A sum of squares for a multi-spin Ising model in a transverse field on an infinite comb

Each site has a spin ½ with Pauli matrices X, Y, Z, and a string is a product of these. H is the sum of h over all shifts of the site numbers by multiples of 2. Enclose the ground-state energy per cell, e₀, for
  (a) h = 4Z₁Z₂Z₃ + 4Z₁Z₃Z₄ + 2Z₁Z₃Z₅ − 5X₁ − X₂
  (b) h = −Z₁Z₂Z₃ − Z₁Z₃Z₄ − Z₁Z₃Z₅ − X₁ − 5X₂
  (c) h = Z₁Z₂Z₃ + Z₁Z₃Z₄ + Z₁Z₃Z₅ − 2X₁ − 3X₂

Bounds are rounded outwards (lower ones down, upper ones up). Unless stated otherwise, percentages come from the rounded numbers as printed.

(a) Giving each term its own lowest eigenvalue, e₀ ≥ −16. The aim is to write the energy as a constant plus squares A†A, whose means cannot be negative. H is unchanged by shifts. Average the ground state over them, and write ≃ between operators that then have equal means. In A†A, two strings with real coefficients leave a cross term only if they commute, and a relative factor i reverses that. Take
  A₁ = 6 − 2X₂ − Z₂Z₃ − 3Z₂Z₄ − Z₂Z₅
    A₁² = 51 − 24X₂ − 12Z₂Z₃ − 36Z₂Z₄ − 12Z₂Z₅ + 6Z₃Z₄ + 2Z₃Z₅ + 6Z₄Z₅ ≃ 51 − 24X₂ − 6Z₂Z₃ − 36Z₂Z₄ − 12Z₂Z₅ + 6Z₁Z₂ + 2Z₁Z₃
  A₂ = 9 + 3Z₁Z₂Z₃ + 3Z₁Z₃Z₄ + 2Z₁Z₃Z₅ − 3X₁ − 2X₃
    A₂² = 116 + 54Z₁Z₂Z₃ + 54Z₁Z₃Z₄ + 36Z₁Z₃Z₅ − 54X₁ − 36X₃ + 18Z₂Z₄ + 12Z₂Z₅ + 12Z₄Z₅ + 12X₁X₃ ≃ 116 + 54Z₁Z₂Z₃ + 54Z₁Z₃Z₄ + 36Z₁Z₃Z₅ − 90X₁ + 18Z₂Z₄ + 12Z₂Z₅ + 12Z₂Z₃ + 12X₁X₃
  A₃ = 6X₃ − 2X₅ − 3iZ₁Z₂Y₃ − 3iZ₁Y₃Z₄
    A₃†A₃ = 58 − 24X₃X₅ + 36Z₁Z₂Z₃ + 36Z₁Z₃Z₄ + 18Z₂Z₄ ≃ 58 − 24X₁X₃ + 36Z₁Z₂Z₃ + 36Z₁Z₃Z₄ + 18Z₂Z₄
Let W = 3A₁² + 4A₂² + 2A₃†A₃, and compare it with the energy term by term:
operator | coefficient in W | in 72h
Z₁Z₂Z₃ | 4·54 + 2·36 = 288 | 288
Z₁Z₃Z₄ | 4·54 + 2·36 = 288 | 288
Z₁Z₃Z₅ | 4·36 = 144 | 144
X₁ | 4·(−90) = −360 | −360
X₂ | 3·(−24) = −72 | −72
Z₂Z₃ | 3·(−6) + 4·12 = 30 | 0
Z₂Z₄ | 3·(−36) + 4·18 + 2·18 = 0 | 0
Z₂Z₅ | 3·(−12) + 4·12 = 12 | 0
Z₁Z₂ | 3·6 = 18 | 0
Z₁Z₃ | 3·2 = 6 | 0
X₁X₃ | 4·12 + 2·(−24) = 0 | 0
1 | 3·51 + 4·116 + 2·58 = 733 | 0
So 72h ≃ W − 733 − 30Z₂Z₃ − 12Z₂Z₅ − 18Z₁Z₂ − 6Z₁Z₃. As ⟨W⟩ ≥ 0 and no string's mean exceeds 1 in size, e₀ ≥ (−733 − 30 − 12 − 18 − 6)/72 = −799/72 ≥ −11.0973.

For an upper bound, take the state (unnormalized, with Z = 1 on ↑), repeated every two sites:
  |↑↓⟩ + 7|↓↓⟩ on sites 1 and 2, with ⟨X₁⟩ = 7/25, ⟨Z₁⟩ = −24/25, ⟨X₂⟩ = 0, ⟨Z₁Z₂⟩ = 24/25
A term's mean is the product of its parts' means in the blocks. This gives ⟨h⟩ = 4·(24/25)·(−24/25) + 4·(−24/25)·(24/25) + 2·(−24/25)·(−24/25)·(−24/25) − 5·(7/25) ≤ −10.5422.

Hence −11.0973 ≤ e₀ ≤ −10.5422, a gap of 5.3% of the trial energy's depth below the spectrum's mean (at 0). A ring of 12 sites gives −10.650 (uncertified). Of the unrounded lower bound's slack in that ring, in shares rounded to add up, the squares in turn hold 26%, 27%, 39%, and the leftover terms 8%.

(b) Term by term, e₀ ≥ −9. Average as before. Take
  A₁ = 5 − Z₁Z₃Z₄ − Z₃Z₄Z₅ − 5X₄
    A₁² = 52 − 10Z₁Z₃Z₄ − 10Z₃Z₄Z₅ − 50X₄ + 2Z₁Z₅ ≃ 52 − 10Z₁Z₃Z₄ − 10Z₁Z₂Z₃ − 50X₂ + 2Z₁Z₅
  A₂ = 6 − 4Z₁Z₃Z₅ − 3X₁ − 2X₅ − Z₁Z₅
    A₂² = 66 − 48Z₁Z₃Z₅ − 36X₁ − 24X₅ − 12Z₁Z₅ + 8Z₃ + 12X₁X₅ ≃ 66 − 48Z₁Z₃Z₅ − 60X₁ − 12Z₁Z₅ + 8Z₁ + 12X₁X₅
  A₃ = 2X₁ − 3X₅ − 2iZ₃Y₅Z₇
    A₃†A₃ = 17 − 12X₁X₅ − 12Z₃Z₅Z₇ ≃ 17 − 12X₁X₅ − 12Z₁Z₃Z₅
Let W = 6A₁² + A₂² + A₃†A₃:
operator | in W | in 60h
Z₁Z₂Z₃ | 6·(−10) = −60 | −60
Z₁Z₃Z₄ | 6·(−10) = −60 | −60
Z₁Z₃Z₅ | −48 − 12 = −60 | −60
X₁ | −60 | −60
X₂ | 6·(−50) = −300 | −300
Z₁Z₅ | 6·2 − 12 = 0 | 0
Z₁ | 8 | 0
X₁X₅ | 12 − 12 = 0 | 0
1 | 6·52 + 66 + 17 = 395 | 0
So 60h ≃ W − 395 − 8Z₁. Thus e₀ ≥ (−395 − 8)/60 = −403/60 ≥ −6.7167.

For an upper bound, take the state, repeated every two sites:
  7|↑↑⟩ + 5|↑↓⟩ + |↓↑⟩ + |↓↓⟩ on sites 1 and 4, with ⟨X₁⟩ = ⟨Z₄⟩ = ⟨Z₁Z₄⟩ = 6/19, ⟨Z₁⟩ = ⟨X₄⟩ = 18/19
This gives ⟨h⟩ = −(18/19)·(6/19)·(18/19) − (6/19)·(18/19) − (18/19)·(18/19)·(18/19) − 6/19 − 5·(18/19) ≤ −6.4854.

Hence −6.7167 ≤ e₀ ≤ −6.4854, a gap of 3.6% of the trial energy's depth below the spectrum's mean (at 0). A ring of 12 sites gives −6.526. The squares hold 11%, 39%, 45%, and the leftover terms 5%.

(c) Term by term, e₀ ≥ −8. Average as before. Take
  A₁ = 3 + Z₁Z₃Z₄ + Z₃Z₄Z₅ − 3X₄
    A₁² = 20 + 6Z₁Z₃Z₄ + 6Z₃Z₄Z₅ − 18X₄ + 2Z₁Z₅ ≃ 20 + 6Z₁Z₃Z₄ + 6Z₁Z₂Z₃ − 18X₂ + 2Z₁Z₅
  A₂ = 6 + Z₁Z₃Z₅ + 2Z₃Z₅Z₇ − 5X₃ − Z₃Z₇
    A₂² = 67 + 12Z₁Z₃Z₅ + 24Z₃Z₅Z₇ − 60X₃ − 12Z₃Z₇ + 4Z₁Z₇ − 2Z₁Z₅Z₇ − 4Z₅ ≃ 67 + 36Z₁Z₃Z₅ − 60X₁ − 12Z₁Z₅ + 4Z₁Z₇ − 2Z₁Z₅Z₇ − 4Z₁
  A₃ = 4 − 3X₇ + Z₇ − Z₁Z₇
    A₃² = 27 − 24X₇ + 8Z₇ − 8Z₁Z₇ − 2Z₁ ≃ 27 − 24X₁ + 6Z₁ − 8Z₁Z₇
Let W = 12A₁² + 2A₂² + A₃²:
operator | in W | in 72h
Z₁Z₂Z₃ | 12·6 = 72 | 72
Z₁Z₃Z₄ | 12·6 = 72 | 72
Z₁Z₃Z₅ | 2·36 = 72 | 72
X₁ | 2·(−60) − 24 = −144 | −144
X₂ | 12·(−18) = −216 | −216
Z₁Z₅ | 12·2 + 2·(−12) = 0 | 0
Z₁Z₇ | 2·4 − 8 = 0 | 0
Z₁Z₅Z₇ | 2·(−2) = −4 | 0
Z₁ | 2·(−4) + 6 = −2 | 0
1 | 12·20 + 2·67 + 27 = 401 | 0
So 72h ≃ W − 401 + 4Z₁Z₅Z₇ + 2Z₁. Thus e₀ ≥ (−401 − 4 − 2)/72 = −407/72 ≥ −5.6528.

For an upper bound, take the state, repeated every two sites:
  |↑↑⟩ + |↑↓⟩ + 3|↓↑⟩ + 5|↓↓⟩ on sites 1 and 2, with ⟨X₁⟩ = ⟨Z₁Z₂⟩ = 4/9, ⟨Z₁⟩ = −8/9, ⟨X₂⟩ = 8/9
This gives ⟨h⟩ = (4/9)·(−8/9) + (−8/9)·(4/9) + (−8/9)·(−8/9)·(−8/9) − 2·(4/9) − 3·(8/9) = −3680/729 ≤ −5.0480.

Hence −5.6528 ≤ e₀ ≤ −5.0480, a gap of 12% of the trial energy's depth below the spectrum's mean (at 0). A ring of 12 sites gives −5.261. The squares hold 28%, 41%, 13%, and the leftover terms 18%.